Weighted clusters for the spin-1 bilinear-biquadratic model on the rhombus-decorated diamond lattice, b = 0.8

Spins 1 sit on the infinite diamond lattice with every bond replaced by two paths of two bonds. Its 3D cell has ten sites (A1, A2, B1 to B8), and B7(0,0,−1) is B7 shifted by (0,0,−1) cells. Each cell's 16 bonds are equivalent, with J = 1: A1–B1, A1–B2, A1–B3, A1–B4, A1–B5, A1–B6, A1–B7(0,0,−1), A1–B8(0,1,0), A2–B1, A2–B2, A2–B3(0,−1,0), A2–B4(0,0,1), A2–B5(−1,0,0), A2–B6(−1,0,0), A2–B7, A2–B8.
H = Σ J [Sᵢ·Sⱼ + b (Sᵢ·Sⱼ)²] counts each bond once, with b = 0.8 and ħ = 1. Bound the ground-state energy per site, e.

Bounds are rounded outwards (lower ones down, upper ones up). Gaps and percentages come from the printed numbers.

Let c be the mean of ⟨S·S⟩ over the bonds and q that of ⟨(S·S)²⟩ over the bonds. Then e = 1.6 c + 1.28 q. One bond has S·S = −2, −1, 1 at total spin 0, 1, 2, with levels 1.2, −0.2, 1.8. Term by term, e ≥ −(8/5) × 0.2 = −0.3200.

Any state bounds e from above. These repeat a unit along the given cell vectors, perhaps with commuting or disjoint gates on top, so that interval arithmetic can evaluate them on the infinite lattice.
optimized unit | repeated by | e ≤
ten unentangled spins | (1,0,0) (0,1,0) (0,0,1) | 0.96 + 10⁻⁶
two 10-site clusters | (1,0,0) (1,−1,1) (0,1,1) | 0.8444
two 10-site clusters joined by four 3-site gates | (1,0,0) (1,−1,1) (0,1,1) | 0.8060

For Anderson's cluster bound, spread one cell's total couplings, 16 for c and 12.8 for q, over the matching terms in a cluster, to make an operator W. Averaged over its symmetry copies, ⟨W⟩ = 10e in the ground state, so e ≥ λ/10 for its lowest eigenvalue λ. The weights can be tuned, and other terms added with weights that cancel over equivalent places, since neither changes that average. These are six of 18 clusters tried with tuned weights, each the best trade-off of bound and simplicity in its size range, except V, picked as a weaker contrast:
I, a square: A1, B1, A2, B2
II, A1 with four of its eight neighbours: A1, B1, B4, B6, B8(0,1,0)
III, A1 with six of its eight neighbours: A1, B3, B5, B7(0,0,−1), B4, B6, B8(0,1,0)
IV, A1 with seven of its eight neighbours: A1, B1, B3, B5, B7(0,0,−1), B4, B6, B8(0,1,0)
V, a bond with three of its eight neighbours and three further sites: A1, B1, B3, B5, B7(0,0,−1), A2(1,0,0), A2(0,1,0), A2(0,0,−1)
VI, A1 with its eight neighbours: A1, B1, B2, B3, B4, B5, B6, B7(0,0,−1), B8(0,1,0)

The table has certified lower bounds on e, with the number of free weights in brackets. The gap is from a row's best bound to the best trial state's energy, relative to 0.9007, that state's depth below the infinite-temperature energy 128/75.
cluster | sites | bonds | equal weights | tuned weights | added pair terms | added four-site terms | gap | seconds
I | 4 | 4 | 0.3449 | none free | none free | none free | 51% | <0.1
II | 5 | 4 | 0.4194 | none free | none free | none free | 43% | <0.1
III | 7 | 6 | 0.6446 | none free | none free | none free | 18% | <0.1
IV | 8 | 7 | 0.7047 | 0.7047 (4) | 0.7047 (10) | 0.7047 (36) | 11% | 0.6
V | 8 | 7 | 0.2007 | 0.4216 (4) | 0.4219 (6) | 0.4220 (9) | 43% | 1
VI | 9 | 8 | 0.7478 | none free | none free | not run | 6.5% | 0.2
The 7 sites of III beat the 8 of V by 0.2226.

Number the sites of VI from 1 to 9. Equal weights put 2 for c on 1–2, 1–3, 1–4, 1–5, 1–6, 1–7, 1–8, 1–9; 1.6 for q on 1–2, 1–3, 1–4, 1–5, 1–6, 1–7, 1–8, 1–9. For total Sᶻ = 4, 5, 6, 7, 8, W's lowest levels are 7.4787, 7.4787, 7.4787, 8.1150, 10.8000, and no other sector goes below the least of them. Interval Cholesky factorization proves W ≥ 7.4786, so e ≥ 0.7478.

So 0.7478 ≤ e ≤ 0.8060, which is 0.1540 to 0.2122 below the unentangled state's 0.96. Diagonalizing 10 sites with periods (1,0,0) (0,1,0) (0,0,1) gives an uncertified 0.7699.
uncertified mean | optimum of cluster VI | best trial state | difference × coefficient in e
c | −0.7643 | −0.6841 | 0.1283
q | 1.5397 | 1.4847 | −0.0704
The last column adds up to 0.0579, which differs from cluster VI's gap of 0.0582 owing to rounding.

Retuning cluster IV, without added terms, at other values of b gives these bounds, beside its uncertified means:
b | e ≥ | c | q
0.2 | −1.1453 | −1.14 | 2.11
0.4 | −0.4767 | −1.12 | 2.06
0.6 | 0.1709 | −1.08 | 1.98
1 | 1.1428 | −0.45 | 1.16
1.2 | 1.4676 | −0.30 | 1.01
1.6 | 2.1136 | −0.29 | 1.01
Used as a trial state at another b, the original ground state has energy e + (1.6 q)(b − 0.8), which can't be below that row's bound. Since e ≤ 0.8060, b = 1 gives q ≥ (1.1428 − 0.8060)/0.32 ≥ 1.052 and b = 0.6 gives q ≤ (0.1709 − 0.8060)/(−0.32) ≤ 1.985.